Ground state of a quantum tree with six Dirichlet ends

The wires are AB, BD, DG, EF, GH, IK, AO, CO, DO, IO of length 1; AC, CE, GI, GJ, BO, EO of length 2. On each, the Hamiltonian is −d²/dx². At an end marked O, ψ = 0. At the vertices A to K, ψ is continuous and its outgoing slopes add up to zero. Bound the lowest level λ₁.

Bounds are rounded outwards (lower ones down, upper ones up), and the tabulated energies are rounded up. Gaps come from the printed bounds.

The total length is 22, and cutting EF, GH, GJ or IK would isolate a part from O, so rearrangement onto an interval with one free end gives λ₁ ≥ π²/1936 ≥ 0.00509.

The torsion function w solves −w″ = 1. Its vertex values, named after the vertices, obey Σ(own − neighbour's)/ℓ = Σℓ/2, summed over a vertex's wires, of lengths ℓ:

5A − 2B − C = 4
−2A + 5B − 2D = 4
−A + 4C − E = 5
−2B + 6D − 2G = 3
−C + 4E − 2F = 5
−2E + 2F = 1
−2D + 6G − 2H − I − J = 6
−2G + 2H = 1
−G + 5I − 2K = 4
−G + J = 2
−2I + 2K = 1

So (A, B, C, D, E, F, G, H, I, J, K) = (1832, 2288, 2000, 2596, 2938, 3261, 4531, 4854, 2587, 5823, 2910)/646.

wire | ℓ | w, with x from the first end | maximum | ∫w | ∫w²
AB | 1 | 916/323 + 41x/34 − x²/2 | 3.542 at B | 3.27 | 10.75
AC | 2 | 916/323 + 365x/323 − x²/2 | 3.474 at x = 365/323 | 6.60 | 21.83
BD | 1 | 1144/323 + 631x/646 − x²/2 | 4.019 at x = 631/646 | 3.86 | 14.95
CE | 2 | 1000/323 + 1115x/646 − x²/2 | 4.586 at x = 1115/646 | 8.31 | 34.93
DG | 1 | 1298/323 + 1129x/323 − x²/2 | 7.014 at G | 5.60 | 32.10
EF | 1 | 1469/323 + x − x²/2 | 5.048 at F | 4.88 | 23.85
GH | 1 | 4531/646 + x − x²/2 | 7.514 at H | 7.35 | 54.00
GI | 2 | 4531/646 − 163x/323 − x²/2 | 7.014 at G | 11.69 | 69.83
GJ | 2 | 4531/646 + 2x − x²/2 | 9.014 at J | 16.69 | 140.06
IK | 1 | 2587/646 + x − x²/2 | 4.505 at K | 4.34 | 18.84
AO | 1 | 916/323 − 1509x/646 − x²/2 | 2.836 at A | 1.50 | 2.93
BO | 2 | 1144/323 − 249x/323 − x²/2 | 3.542 at B | 4.21 | 10.99
CO | 1 | 1000/323 − 1677x/646 − x²/2 | 3.096 at C | 1.63 | 3.46
DO | 1 | 1298/323 − 2273x/646 − x²/2 | 4.019 at D | 2.09 | 5.73
EO | 2 | 1469/323 − 823x/646 − x²/2 | 4.548 at E | 5.21 | 17.09
IO | 1 | 2587/646 − 1132x/323 − x²/2 | 4.005 at I | 2.09 | 5.69

For a positive function, the least value of −w″/w is a lower bound (Barta), so λ₁ ≥ 1/max w ≥ 0.1109. As a trial state, w gives λ₁ ≤ ∫w/∫w² ≈ 89.32/467.0, at most 0.1913.

Grounding one more vertex (ψ = 0 there) gives a lowest level of at most λ₂. The new torsion function peaks at 8.554 for A, 47/6 for B, 8.889 for C, 6 for D, 8.965 for E, 8.985 for F, 149/30 for G, 5.133 for H, 7.198 for I, 5.012 for J and 8.116 for K. With G grounded it has A = 34/15, B = 11/5, C = 44/15, D = 37/30, E = 67/15, F = 149/30, H = 1/2, I = 5/3, J = 2, K = 13/6 and peaks at F, so Barta gives λ₂ ≥ 0.201.

With more digits, the energy of w is 89.3248/467.022 ≈ 0.191265, and its variance is 22/467.022 − 0.191265² ≈ 0.01052. Temple's bound is 0.191265 − 0.01052/(0.201 − 0.191265), which leaves nothing. Each further step solves −v″ = w and replaces w by v. The table gives its energy and variance, and Temple's bound both with λ₂ ≥ 0.201 and with λ₂ ≥ 0.278, which an exact count of levels proves.

step | upper | variance | lower, with 0.201 | with 0.278 | smaller gap/upper | time so far
1 | 0.1913 | 0.01052 | no bound | 0.0699 | 63% | <1 ms
2 | 0.1707 | 0.001139 | 0.1331 | 0.1600 | 6.3% | 3 ms
3 | 0.16504 | 0.000336 | 0.1556 | 0.1620 | 1.8% | 6 ms
4 | 0.163175 | 0.000112 | 0.16021 | 0.16219 | 0.60% | 8 ms

With the bound on λ₂ at 1.70 times the last energy, this converges slowly. On a wire of length ℓ, a solution of energy k² is fixed by its end values, which allows an exact count. The number of levels below k² is Σ⌊kℓ/π⌋ plus the number of negative Gaussian pivots of the vertex matrix with diagonal Σ cot kℓ and off-diagonals −1/sin kℓ.

Here every kℓ is below π, so only the pivots count.

k | pivots, A to K | count
0.4027 | 5.66, 4.50, 3.84, 5.56, 3.77, 0.618, 5.44, 1.15, 4.94, 0.135, 0.0028 | 0
0.4028 | 5.65, 4.50, 3.84, 5.56, 3.76, 0.618, 5.44, 1.15, 4.93, 0.135, −0.0024 | 1

The count alone gives 0.162167 ≤ λ₁ ≤ 0.162248. The iteration's best lower bound is sharper, so in all 0.16219 ≤ λ₁ ≤ 0.162248.